A one-dimensional cluster A₃BC with contact forces

The real line holds three bosons A of mass 2, one particle B of mass 9 and a fixed centre C. H = Σpᵢ²/2mᵢ + Σgᵢⱼδ(xᵢ − xⱼ) over ten pairs (ħ = 1), where g(AA) = 1, g(AB) = −4, g(AC) = −3 and g(BC) = −3. Is A₃BC stable, and where is the bottom E of its spectrum?

Decimal bounds, including those on the margin of stability, are rounded outwards (lower ones down, upper ones up). Percentages come from the printed bounds.

A pair of reduced mass μ has the cusp exp(−κ|x|), with κ = −μg: κ(AA) = −1 × 1 = −1, κ(AB) = 4 × 18/11 = 72/11, κ(AC) = 3 × 2 = 6 and κ(BC) = 3 × 9 = 27. So AB is bound at −½ × 72/11 × 4 = −144/11, AC is bound at −½ × 6 × 3 = −9 and BC is bound at −½ × 27 × 3 = −81/2.

Share each particle's kinetic energy equally among its attractive pairs (two for A, four for B), which then have reduced masses μ(AB) = 18/5, μ(AC) = 4 and μ(BC) = 36. Dropping the AA repulsion leaves E ≥ −Σμg²/2 = −1512/5 = −302.4000.

Barta: E is at least the least Hψ/ψ of any positive ψ. The product ψ of the ten cusps cancels every δ, and decays in each gap at the rate a = Σκ of the pairs spanning it. With vᵢ = −∂ᵢ ln ψ/mᵢ, the ten orderings up to reflection have
ordering | a | v | Hψ/ψ = −Σ½mv² | probability, rounded to sum to 1
AAABC | 116/11, 254/11, 414/11, 45 | −58/11, −69/11, −80/11, −9/11, 0 | −29779/242 | 0.0719
AAACB | 116/11, 254/11, 414/11, 513/11 | −58/11, −69/11, −80/11, 0, 57/11 | −58291/242 | 0.0694
AABAC | 116/11, 254/11, 479/11, 45 | −58/11, −69/11, −25/11, −8/11, 0 | −22003/242 | 0.0622
AABCA | 116/11, 254/11, 479/11, 116/11 | −58/11, −69/11, −25/11, 0, 58/11 | −28603/242 | 0.2652
AACAB | 116/11, 254/11, 485/11, 513/11 | −58/11, −69/11, 0, −14/11, 57/11 | −45883/242 | 0.0592
AACBA | 116/11, 254/11, 485/11, 116/11 | −58/11, −69/11, 0, 41/11, 58/11 | −38107/242 | 0.2619
ABAAC | 116/11, 485/11, 479/11, 45 | −58/11, −41/11, 3/11, −8/11, 0 | −22003/242 | 0.0325
ABACA | 116/11, 485/11, 479/11, 116/11 | −58/11, −41/11, 3/11, 0, 58/11 | −28603/242 | 0.1389
ACAAB | 116/11, 479/11, 485/11, 513/11 | −58/11, 0, −3/11, −14/11, 57/11 | −36379/242 | 0.0314
BAAAC | 513/11, 485/11, 479/11, 45 | −57/11, 14/11, 3/11, −8/11, 0 | −29779/242 | 0.0074
The least value, in AAACB, proves E ≥ −58291/242 ≥ −240.8720. The probabilities go as 1/Πa, and averaging with their unrounded values gives E ≤ −140.0332.

The v need not be a gradient. Squaring ∂ᵢ + mᵢvᵢ proves E ≥ −max Σ½mv² whenever the separation speeds of two neighbours, before and after their exchange, add up to at least −2g: −2 for AA, 8 for AB, 6 for AC and 6 for BC. The centre C keeps v = 0. The optimum rounds to this, with v reversed and negated in mirror images.
ordering | v | Σ½mv²
AAABC | −5.3, −6.3, −7.3, −2.29, 0 | 144.66845
AAACB | −4.17, −5.17, −6.17, 0, 3.71 | 144.12515
AABAC | −6.04, −7.04, −3.6, −0.61, 0 | 144.7353
AABCA | −5.84, −6.84, −2.77, 0, 5.39 | 144.47135
AACAB | −4.22, −5.22, 0, −0.17, 4.7 | 144.4907
AACBA | −4.81, −5.81, 0, 3.23, 6.36 | 144.28985
ABAAC | −6.71, −4.67, −0.11, −1.11, 0 | 144.40835
ABACA | −6.63, −4.12, −0.19, 0, 4.89 | 144.2899
ACAAB | −4.36, 0, 0.78, −0.22, 5.27 | 144.64445
BAAAC | −5.6, 0.36, −0.64, −1.64, 0 | 144.3488
In AACBA, for instance, AA has 2 × (−1) = −2, AC has 5.81 + 0.19 = 6 with ACABA, CB has 3.23 + 2.77 = 6 with AABCA and BA has 3.13 + 4.87 = 8 with AACAB. Hence E ≥ −144.7353.

For an upper bound, let the rate in a gap depend freely on the two groups that it separates: a = 10.8 for A–A₂BC, 43.6 for B–A₃C, 49.6 for C–A₃B, 22.8 for A₂–ABC, 44.6 for AB–A₂C, 46.6 for AC–A₂B and 35.7 for BC–A₃.
ordering | probability | v | Σ½mv² | contacts Σga
AAABC | 0.0728 | −5.4, −6, −6.45, −139/90, 0 | 117.5 | 10.8 + 22.8 − 142.8 − 148.8 = −258
AAACB | 0.0828 | −5.4, −6, −6.45, 0, 218/45 | 212.4 | 10.8 + 22.8 − 107.1 − 130.8 = −204.3
AABAC | 0.0557 | −5.4, −6, −119/45, −1.5, 0 | 98.88 | 10.8 − 91.2 − 186.4 − 148.8 = −415.6
AABCA | 0.2560 | −5.4, −6, −119/45, 0, 5.4 | 125.8 | 10.8 − 91.2 − 139.8 − 32.4 = −252.6
AACAB | 0.0663 | −5.4, −6, 0, 0.5, 218/45 | 171.0 | 10.8 − 68.4 − 133.8 − 174.4 = −365.8
AACBA | 0.2675 | −5.4, −6, 0, 169/45, 5.4 | 157.8 | 10.8 − 68.4 − 133.8 − 43.2 = −234.6
ABAAC | 0.0285 | −5.4, −169/45, −1, −1.5, 0 | 95.88 | −43.2 − 178.4 + 46.6 − 148.8 = −323.8
ABACA | 0.1309 | −5.4, −169/45, −1, 0, 5.4 | 122.8 | −43.2 − 178.4 − 139.8 − 32.4 = −393.8
ACAAB | 0.0324 | −5.4, 0, 1, 0.5, 218/45 | 136.0 | −32.4 − 139.8 + 44.6 − 174.4 = −302
BAAAC | 0.0071 | −218/45, −0.5, −1, −1.5, 0 | 109.1 | −174.4 + 44.6 + 46.6 − 148.8 = −232
The unrounded entries give E ≤ −141.3549, and sums of 3, 8 and 24 such functions, with identical particles told apart and then symmetrized, give −141.7023, −142.3658 and −142.7527 (2.1 s).

Against E ≤ −142.7527, relative gaps are 112% for shared kinetic energy, 69% for Barta and 1.1% for the unrounded v, whose bound is −144.3887 (20 ms). Dropping the AA repulsion lowers that to −161.084. Uncertified, the optimum's multipliers (and the trial state) give probability 0.282 (0.274) to AACBA, 0.234 (0.245) to AABCA and 0.118 (0.127) to ABACA, the trial state's three likeliest orderings, while ⟨δ⟩ is 5.06 (5.16) for AA, 9.97 (9.74) for AB, 10.08 (10.05) for AC and 31.22 (31.11) for BC.

The same bound on the fragments gives thresholds of at least −114.8124 for A + A₂BC, at least −80.2678 for A₂ + ABC, −81/2 for BC + A₃, at least −32.4784 for AC + A₂B, at least −31.5185 for C + A₃B, at least −28.4671 for AB + A₂C and at least −19.6336 for B + A₃C. So A₃BC is stable, by at least 27.9403, or about 20% of |E|.